Ground-state conditions on ⟨XX + YY⟩ for the spin-1/2 XXZ model in a field on a modulated simple cubic lattice, J = (0.6, 1, 0.4), Δ = 2, h = 8

Spins 1/2 with Pauli matrices X, Y, Z sit on an infinite simple cubic lattice with a periodic pattern of couplings. Its 3D cell has four sites (A1, A2, B1, B2), and A2(1,0,0) is A2 shifted by (1,0,0) cells. Each cell's twelve bonds form three symmetry classes:
class 1, J₁ = 0.6: A1–A2, A1–A2(1,0,0), A1–A2(0,1,0) (making sheets)
class 2, J₂ = 1: A1–B1, A1–B1(1,0,0), A1–B1(1,−1,0), A2–B2, A2–B2(0,−1,0), A2–B2(1,−1,0) (making sheets)
class 3, J₃ = 0.4: B1–B2(0,0,1), B1–B2(−1,0,1), B1–B2(0,−1,1) (making sheets)
H = Σ J (XᵢXⱼ + YᵢYⱼ + Δ ZᵢZⱼ) − h Σ Zᵢ counts each bond once, with Δ = 2 and h = 8. Bound t₂, the mean of ⟨XX + YY⟩ over the class-2 bonds, from both sides, for every periodic state that has the least energy per site, e.

Bounds and ranges are rounded outwards (lower ends down, upper ends up), and a tiny safety margin can shift even round values. Widths and percentages come from the printed numbers.

Let t₁, t₂, t₃ be the means of ⟨XX + YY⟩ over each class, z₁, z₂, z₃ those of ⟨ZZ⟩ over each class and m(A), m(B) those of ⟨Z⟩ over each letter's sites. Then e = 0.45 t₁ + 1.5 t₂ + 0.3 t₃ + 0.9 z₁ + 3z₂ + 0.6 z₃ − 4m(A) − 4m(B). Averaged over spin rotations about z, a bond has ⟨XX⟩ = ⟨YY⟩ = t/2. A ground state is stationary, ⟨[H, O]⟩ = 0 for any local O. It is also stable, ⟨P†[H, P]⟩ ≥ 0, as no local operator P can lower its energy (Bratteli–Kishimoto–Robinson). Both conditions are linear in the state, so they survive averaging over symmetries.

Call A1 site 0 and its neighbours A2, A2(1,0,0), A2(0,1,0), B1, B1(1,0,0), B1(1,−1,0) sites 1 to 6. Then
  [H, X₀]/2i = −8Y₀ + 1.2 Y₀Z₁ + 1.2 Y₀Z₂ + 1.2 Y₀Z₃ + 2Y₀Z₄ + 2Y₀Z₅ + 2Y₀Z₆ − 0.6 Z₀Y₁ − 0.6 Z₀Y₂ − 0.6 Z₀Y₃ − Z₀Y₄ − Z₀Y₅ − Z₀Y₆
  [H, Y₀]/2i = 8X₀ − 1.2 X₀Z₁ − 1.2 X₀Z₂ − 1.2 X₀Z₃ − 2X₀Z₄ − 2X₀Z₅ − 2X₀Z₆ + 0.6 Z₀X₁ + 0.6 Z₀X₂ + 0.6 Z₀X₃ + Z₀X₄ + Z₀X₅ + Z₀X₆
For P = aX₀ + ibY₀, stability reads a²(8m(A) − 3.6 z₁ − 6z₂ − 0.9 t₁ − 1.5 t₂) + 2ab(−8 + 3.6 m(A) + 6m(B)) + b²(8m(A) − 3.6 z₁ − 6z₂ − 0.9 t₁ − 1.5 t₂) ≥ 0 for all real a and b. In particular a = ±b gives 23.2 m(A) − 7.2 z₁ − 12z₂ − 1.8 t₁ − 3t₂ − 16 + 12m(B) ≥ 0 and 8.8 m(A) − 7.2 z₁ − 12z₂ − 1.8 t₁ − 3t₂ + 16 − 12m(B) ≥ 0.

Any state bounds e from above. These repeat a unit along the given cell vectors, perhaps with commuting or disjoint gates on top, so that interval arithmetic can evaluate them on the infinite lattice.
optimized unit | repeated by | e ≤
four unentangled spins | (1,0,0) (0,1,0) (0,0,1) | −4.6497
four spins with 12 commuting gates exp(−iθSᶻSᶻ), one a bond, in local axes | (1,0,0) (0,1,0) (0,0,1) | −5.0376
one 16-site cluster | (1,−1,1) (1,−1,−1) (0,2,0) | −4.9511
one 16-site cluster joined by four 4-site gates | (1,−1,1) (1,−1,−1) (0,2,0) | −5.0889

The matrix ⟨P†Q⟩ over any list of operators is positive semidefinite in every state. A ground state averaged over symmetries keeps its energy, so entries can be equated under translations and 12 point operations, and many vanish or coincide by spin symmetries and time reversal. Optimizing over the remaining entries, or moments, is a semidefinite program, whose dual certificate is verified in interval arithmetic. Lists are centred on A1 and B1, with 1 included, and reach is the sum of an operator's sites' distances from the centre, in bonds. This positivity uses X, Y, Z to reach 1 (21+21); H's own bond strings to reach 1 (18+18); other Pauli strings on bonds to reach 1 (36+36); products of spins two steps apart to reach 2 (297+297). Stability uses X, Y, Z to reach 1 (21+21); bond strings to reach 1 (54+54). The equations come from those short products O of two listed operators whose commutator needs no new moment. Each row minimizes and maximizes t₂, and also e where no trial energy is assumed.
row | constraints | moments | equations | t₂ | width, of the possible 4 | e | seconds for t₂
1 | positivity, and e at most the unentangled state's | 1425 | 0 | −1.126 to −0.008 | 28% | ≥ −5.4192 | 9
2 | positivity, and e at most the best trial state's | 1425 | 0 | −1.031 to −0.319 | 18% | ≥ −5.4192 | 8
3 | positivity and stationarity, with no trial state | 1425 | 21 | −1.210 to 1.210 | 61% | −5.3858 to 12.5001 | 7
4 | row 3, and stability for P on one site | 1425 | 21 | −1.057 to 0.312 | 34% | −5.3858 to −3.5266 | 7
5 | row 3, and stability for sums of one-site operators | 1425 | 21 | −0.990 to 0.121 | 28% | −5.3858 to −3.5543 | 9
6 | row 5, with bond strings in those sums | 1425 | 21 | −0.980 to −0.004 | 24% | −5.3390 to −3.8157 | 9
7 | row 6 without stationarity | 1425 | 0 | −0.984 to 0.000 | 25% | −5.3442 to −3.8154 | 9
8 | row 6, and e at most the best trial state's | 1425 | 21 | −0.963 to −0.358 | 15% | ≥ −5.3390 | 8
9 | row 8 with longer lists | 3053 | 21 | −0.954 to −0.377 | 14% | ≥ −5.3189 | 38

Row 9 takes X, Y, Z to reach 2 (75+75); H's own bond strings to reach 3 (108+108) for positivity. The trial energy alone (row 2) leaves a window of 0.712, stability and stationarity alone (row 6) leave 0.976, and together (row 8) they leave 0.605. With no wavefunction at all, the conditions prove e ≤ −3.8157, which is weaker than even the unentangled state.

The rows' certificates aren't printed. Row 9 gives the best lower bound on e, and a trial state the best upper one. So −5.3189 ≤ e ≤ −5.0889, which is 0.4392 to 0.6692 below the unentangled state's −4.6497. Diagonalizing 16 sites with periods (2,0,0) (1,−2,0) (0,1,−1) gives an uncertified −5.2361.
The result is −0.954 ≤ t₂ ≤ −0.377, from row 9. The unentangled state has −0.625, and the best trial state has −0.764. Row 8 also bounds other symmetry-averaged means:
mean | proved range
t₁ | −1.051 to 0.058
t₃ | −0.859 to 0.384
z₁ | −0.804 to 0.319
XX on A1–B2 (2 steps apart) | −0.164 to 0.414
XX on A1–A1(1,0,0) (2 steps apart) | −0.079 to 0.459
XX on A1–A2(0,0,1) (3 steps apart) | −0.826 to 0.755

At other fields, row 6 needs no trial state to give:
h | t₂ | e | width of e's range, relative to its lower end
2 | −1.195 to 0.135 | −4.8095 to −1.1719 | 76%
4 | −1.165 to 0.121 | −4.8174 to −1.6537 | 66%
6 | −1.101 to 0.069 | −4.8565 to −2.5417 | 48%
10 | −0.789 to −0.060 | −6.3370 to −5.5189 | 13%
12 | −0.493 to 0.001 | −7.7177 to −7.4999 | 2.8%
The row for h = 16 is left out, as the solver stopped short there.